The order of the low levels of He₂H₂⁴⁺ (line with spacings R, 3R/2 and R, R = 1.5 bohr)

Two electrons move in the continuum around fixed nuclei: He(1), H(1), H(2) and He(2) lie on a line in that order, with spacings R, 3R/2 and R, where R = 1.5. In atomic units Ĥ = h₁ + h₂ + 1/r₁₂, with h = −∇²/2 − 2/r_He(1) − 1/r_H(1) − 1/r_H(2) − 2/r_He(2). Energies omit the nuclear repulsion, 2·2/1.5 + 1/2.25 + 2·2/3.75 + 4/5.25 ≈ 4.940. The point group is D∞h, of whose rotations about the z axis only multiples of 45° are used to sort the states. Levels are numbered 1¹Σg⁺, 2¹Σg⁺, … in each sector. How much of their order can be proved?

Bounds are rounded outwards (lower ones down, upper ones up). Gaps come from the printed numbers.

The states of h below −0.91 are counted by the eigenvalues above 1 of its Birman–Schwinger kernel. Expanding that in 2024 Sturmians, with a bound on the rest, shows that eigenvalue number 24 is at most 0.985, so there are only 23: 5×σg + 4×σu + 3×πu + 2×πg + δg + δu. Gaussian orbitals |i⟩ approximate those, and 3×σg + πg + 2×σu + 2×πu more allow for correlation. Bounds on their residuals prove h ≥ Σ eᵢ|i⟩⟨i| − 0.91(1 − P), where P projects on all 34. These are the main ones used below, with their radius about the centre of charge, their mean inverse distance from each kind of centre (which shows where they sit) and their e:

orbital | √⟨r²⟩ | ⟨1/r_He(1)⟩ | ⟨1/r_H(1)⟩ | e
1σg | 2.54 | 1.03 | 0.55 | −3.382
1σu | 2.58 | 1.06 | 0.54 | −3.370
2σg | 1.75 | 0.53 | 0.81 | −2.475
2σu | 2.06 | 0.58 | 0.85 | −2.085
1πu | 2.5 | 0.38 | 0.48 | −1.753
1πg | 2.9 | 0.42 | 0.43 | −1.592
3σg | 3.4 | 0.35 | 0.40 | −1.464

Without repulsion a configuration has its bare energy, the sum of its e. A state with an electron outside P is only known to lie above −3.382 − 0.91 = −4.292, a ceiling on every bound from these orbitals. Bazley's projection restores part of the repulsion: by Cauchy–Schwarz, 1/r₁₂ is at least the operator that is (Q r₁₂ Q)⁻¹ on a set Q of configurations and 0 elsewhere, so that replacement lowers every level. Here Q holds all 1156 products, and the true Ĥ in the same space gives upper bounds (25 s). Each gap is relative to the level's distance below the one-electron ion at −3.381.

level | leading configuration (uncertified) | its bare energy | lower | upper | gap
1¹Σg⁺ | (1σg)² 51% | −3.382 − 3.382 = −6.764 | −6.543 | −6.539 | 0.13%
1³Σu⁺ | 1σg 1σu over 99% | −3.382 − 3.370 = −6.752 | −6.542 | −6.539 | 0.095%
1¹Σu⁺ | 1σg 1σu 82% | −3.382 − 3.370 = −6.752 | −5.805 | −5.740 | 2.8%
2¹Σg⁺ | (1σu)² 41% | −3.370 − 3.370 = −6.740 | −5.803 | −5.738 | 2.8%
1³Σg⁺ | 1σg 2σg 91% | −3.382 − 2.475 = −5.857 | −5.498 | −5.493 | 0.24%
2³Σu⁺ | 1σu 2σg 90% | −3.370 − 2.475 = −5.845 | −5.480 | −5.474 | 0.29%
2¹Σu⁺ | 1σu 2σg 63% | −3.370 − 2.475 = −5.845 | −5.435 | −5.413 | 1.1%
3¹Σg⁺ | 1σg 2σg 65% | −3.382 − 2.475 = −5.857 | −5.427 | −5.404 | 1.1%
3³Σu⁺ | 1σg 2σu 89% | −3.382 − 2.085 = −5.467 | −5.020 | −5.003 | 1.0%
2³Σg⁺ | 1σu 2σu 88% | −3.370 − 2.085 = −5.455 | −5.013 | −4.996 | 1.1%
3¹Σu⁺ | 1σg 2σu 64% | −3.382 − 2.085 = −5.467 | −4.870 | −4.796 | 5.2%
4¹Σg⁺ | 1σu 2σu 65% | −3.370 − 2.085 = −5.455 | −4.865 | −4.792 | 5.2%
1³Πu | 1σg 1πu 76% | −3.382 − 1.753 = −5.135 | −4.846 | −4.842 | 0.27%
1¹Πg | 1σu 1πu 71% | −3.370 − 1.753 = −5.123 | −4.839 | −4.835 | 0.28%
1¹Πu | 1σg 1πu 73% | −3.382 − 1.753 = −5.135 | −4.839 | −4.835 | 0.28%
1³Πg | 1σu 1πu 74% | −3.370 − 1.753 = −5.123 | −4.837 | −4.833 | 0.28%
3³Σg⁺ | 1σg 3σg 68% | −3.382 − 1.464 = −4.846 | −4.604 | −4.599 | 0.41%
4³Σu⁺ | 1σu 3σg 63% | −3.370 − 1.464 = −4.834 | −4.598 | −4.594 | 0.33%
5¹Σg⁺ | 1σg 3σg 62% | −3.382 − 1.464 = −4.846 | −4.597 | −4.588 | 0.75%
4¹Σu⁺ | 1σu 3σg 59% | −3.370 − 1.464 = −4.834 | −4.595 | −4.587 | 0.66%
2³Πg | 1σg 1πg 64% | −3.382 − 1.592 = −4.974 | −4.573 | −4.561 | 1.0%
2³Πu | 1σu 1πg 66% | −3.370 − 1.592 = −4.962 | −4.568 | −4.556 | 1.0%

The same calculation puts every other level at −4.543 or above, so exactly 9·1 + 2·2 + 7·3 + 4·6 = 58 states lie lower, counting each level's spin and spatial degeneracy. The proved order is {1¹Σg⁺, 1³Σu⁺} < {1¹Σu⁺, 2¹Σg⁺} < 1³Σg⁺ < 2³Σu⁺ < {2¹Σu⁺, 3¹Σg⁺} < {3³Σu⁺, 2³Σg⁺} < {3¹Σu⁺, 4¹Σg⁺, 1³Πu, 1¹Πg, 1¹Πu, 1³Πg} < 3³Σg⁺ < {4³Σu⁺, 5¹Σg⁺, 4¹Σu⁺} < {2³Πg, 2³Πu}, with chains of overlapping enclosures in braces. Within braces, 1³Πu lies below 1¹Πg, 1¹Πu and 1³Πg. Repulsion puts 4¹Σu⁺ below 2³Πg, although 1σu 3σg starts 0.140 above 1σg 1πg.

Separate Temple–Lehmann bounds with correlated Gaussians narrow 1¹Σg⁺ to [−6.53982015, −6.53981308], 1³Σu⁺ to [−6.53963485, −6.53963193] and 1¹Σu⁺ to [−5.747500, −5.747391]. That sharpens the order to 1¹Σg⁺ < 1³Σu⁺ < {2¹Σg⁺, 1¹Σu⁺} < 1³Σg⁺ < 2³Σu⁺ < {2¹Σu⁺, 3¹Σg⁺} < {3³Σu⁺, 2³Σg⁺} < {3¹Σu⁺, 4¹Σg⁺, 1³Πu, 1¹Πg, 1¹Πu, 1³Πg} < 3³Σg⁺ < {4³Σu⁺, 5¹Σg⁺, 4¹Σu⁺} < {2³Πg, 2³Πu}. Within braces, 1³Πu lies below 1¹Πg, 1¹Πu and 1³Πg.

Where one configuration makes up at least half of both a triplet and a singlet of the same symmetry, the best of these enclosures test Hund's rule. The means are those of the pure configuration in each spin:

configuration | levels | ⟨r₁₂⟩ | ⟨1/r₁₂⟩ | singlet − triplet | lower level
1σg 1σu | 1³Σu⁺, 1¹Σu⁺ | 4.89, 1.16 | 0.212, 1.18 | [0.79213193, 0.79224385] | triplet
1σg 2σg | 1³Σg⁺, 3¹Σg⁺ | 2.89, 2.71 | 0.411, 0.565 | [0.066, 0.094] | triplet
1σu 2σg | 2³Σu⁺, 2¹Σu⁺ | 2.96, 2.72 | 0.417, 0.545 | [0.039, 0.067] | triplet
1σg 2σu | 3³Σu⁺, 3¹Σu⁺ | 2.97, 2.80 | 0.446, 0.603 | [0.133, 0.224] | triplet
1σu 2σu | 2³Σg⁺, 4¹Σg⁺ | 3.00, 2.82 | 0.438, 0.603 | [0.131, 0.221] | triplet
1σg 1πu | 1³Πu, 1¹Πu | 3.33, 3.21 | 0.371, 0.414 | [0.003, 0.011] | triplet
1σu 1πu | 1³Πg, 1¹Πg | 3.31, 3.28 | 0.372, 0.407 | [−0.006, 0.002] | undecided
1σg 3σg | 3³Σg⁺, 5¹Σg⁺ | 3.88, 3.85 | 0.322, 0.360 | [0.002, 0.016] | triplet
1σu 3σg | 4³Σu⁺, 4¹Σu⁺ | 3.90, 3.87 | 0.322, 0.357 | [−0.001, 0.011] | undecided